Grand potential of free fermions on a two-dimensional net with coordination 4 and 5 at T = 1/2

The infinite net has sites A to E in each cell (r₁,r₂). The bonds are A–B, A–C(1,0), A–D, A–E(0,−1), B–C, B–D, B–E, B–E(0,−1), C–D, C–D(−1,0), C–E, D–E and their translates, where a bare letter means cell 0. Spinless fermions hop with the one-particle matrix h, whose elements are −1 on every bond, at zero chemical potential. With Boltzmann's constant 1, bound W = −T ln 2 − Ω, where Ω is the grand potential per site.

Bounds are rounded outwards (lower ones down, upper ones up), and the gaps between them come from the printed numbers.

Over h's eigenvalues ε, Ω = ⟨ε⟩/2 − T⟨ln 2cosh(ε/2T)⟩. So W is the mean of g(x) = (1/2) ln cosh(√x) over the spectrum of x = h². As a sum of T ln(1 + x/ν²) over Matsubara frequencies ν, g has derivatives of alternating sign. The largest absolute row sum of h is 5, so x ≤ 25.

Summing the squares in a row of hᵏ gives the diagonal of h²ᵏ.
At A, h²: 4×1² = 4; h⁴: 4² + 4×2² + 8×1² = 40; h⁶: 2×11² + 2×9² + 3×6² + 6×3² + 6×2² + 8×1² = 598.
At B and D, h²: 5×1² = 5; h⁴: 5² + 3² + 4×2² + 8×1² = 58; h⁶: 13² + 2×12² + 11² + 2×10² + 5² + 7×3² + 6×2² + 10×1² = 900.
At C and E, h²: 5×1² = 5; h⁴: 5² + 5×2² + 9×1² = 54; h⁶: 2×12² + 11² + 10² + 9² + 8² + 6² + 5² + 4×4² + 3×3² + 2² + 16×1² = 826.

For k = 0, 1, …, the moments mₖ = ⟨xᵏ⟩ begin 1, 24/5, 264/5, 810, 70984/5, 1322904/5, 25584498/5, 508172108/5. The means of (25 − x)xᵏ begin 101/5, 336/5, 510, 30266/5, 451696/5, 7488102/5.

A Gauss, Radau or Lobatto rule replaces the spectrum by a few weighted nodes with the same moments up to order K, fixing none, one or both ends of x's range as nodes. The others are the roots of a polynomial that is orthogonal under the weight which vanishes at those ends. The rule integrates a Hermite interpolant of g, whose remainder has one sign, so rules with a node at 0 give lower bounds and the others upper bounds.
K = 1: Lobatto gives (101/125) g(0) + (24/125) g(25), so W ≥ 0.413.
   Gauss gives g(24/5), so W ≤ 0.756.
K = 2: Radau gives (31/55) g(0) + (24/55) g(11), so W ≥ 0.572.
   Radau gives 0.9320 g(336/101) + 0.06798 g(25) ≈ 0.5389 + 0.1464, so W ≤ 0.686.
K = 3: Lobatto gives 0.4538 g(0) + 0.5086 g(425/56) + 0.03761 g(25) ≈ 0 + 0.525 + 0.081, so W ≥ 0.606.
   Gauss, from the roots of 124x² − 2319x + 4584, gives 0.82029 g(2.2466) + 0.17971 g(16.455) ≈ 0.3504 + 0.3022, so W ≤ 0.653.
K = 4: Radau, from the roots of 2292x² − 52868x + 194773, gives 0.3184 g(0) + 0.5616 g(4.602) + 0.1200 g(18.46) ≈ 0 + 0.4116 + 0.2162, so W ≥ 0.627.
   Radau, from the roots of 72327x² − 1100033x + 1833438, gives 0.76560 g(1.9054) + 0.21535 g(13.30) + 0.019048 g(25) ≈ 0.287 + 0.318 + 0.041, so W ≤ 0.646.
K = 5: Lobatto, from the roots of 916719x² − 18647889x + 58948511, gives 0.2749 g(0) + 0.5751 g(3.914) + 0.14014 g(16.428) + 0.009870 g(25) ≈ 0 + 0.37502 + 0.23546 + 0.02125, so W ≥ 0.6317.
   Gauss, from the roots of 930363x³ − 26990100x² + 182482660x − 204433518, gives 0.643191 g(1.39383) + 0.267455 g(8.06206) + 0.089354 g(19.554) ≈ 0.18575 + 0.28747 + 0.16660, so W ≤ 0.6399.

Gaps are relative to the last row's midpoint, W ≈ 0.635, and some odd K are skipped.
K | W ≥ | W ≤ | gap/W
6 | 0.6337 | 0.6376 | 0.61%
7 | 0.6342 | 0.6359 | 0.27%
8 | 0.63478 | 0.63554 | 0.12%
10 | 0.63517 | 0.63533 | 0.025%
12 | 0.635239 | 0.635276 | 0.0058%
14 | 0.6352472 | 0.6352554 | 0.0013%
16 | 0.6352496 | 0.6352516 | 0.00031%
18 | 0.63525042 | 0.63525089 | 7.4×10⁻⁵%
These rules and 20 exact moments took 0.3 s. The high-temperature series begins 6/5 − 11/5 + 9 − 150841/3150 ≈ −39.89, with growing terms. At K = 8, knowing only x ≤ 50 gives W ≤ 0.63569, and having no ceiling W ≤ 0.63584, which multiply the gap by 1.2 and 1.4.

The derivatives of ½√x tanh(√x/2T) and of √x alternate too. At K = 18, the first gives the energy −0.8705451 ≤ ⟨H − μN⟩ ≤ −0.8705394 per site, hence for the entropy s = (⟨H − μN⟩ − Ω)/T, 0.222557 ≤ s ≤ 0.222571. The second gives −0.9315 ≤ Ω ≤ −0.9233 at T = 0.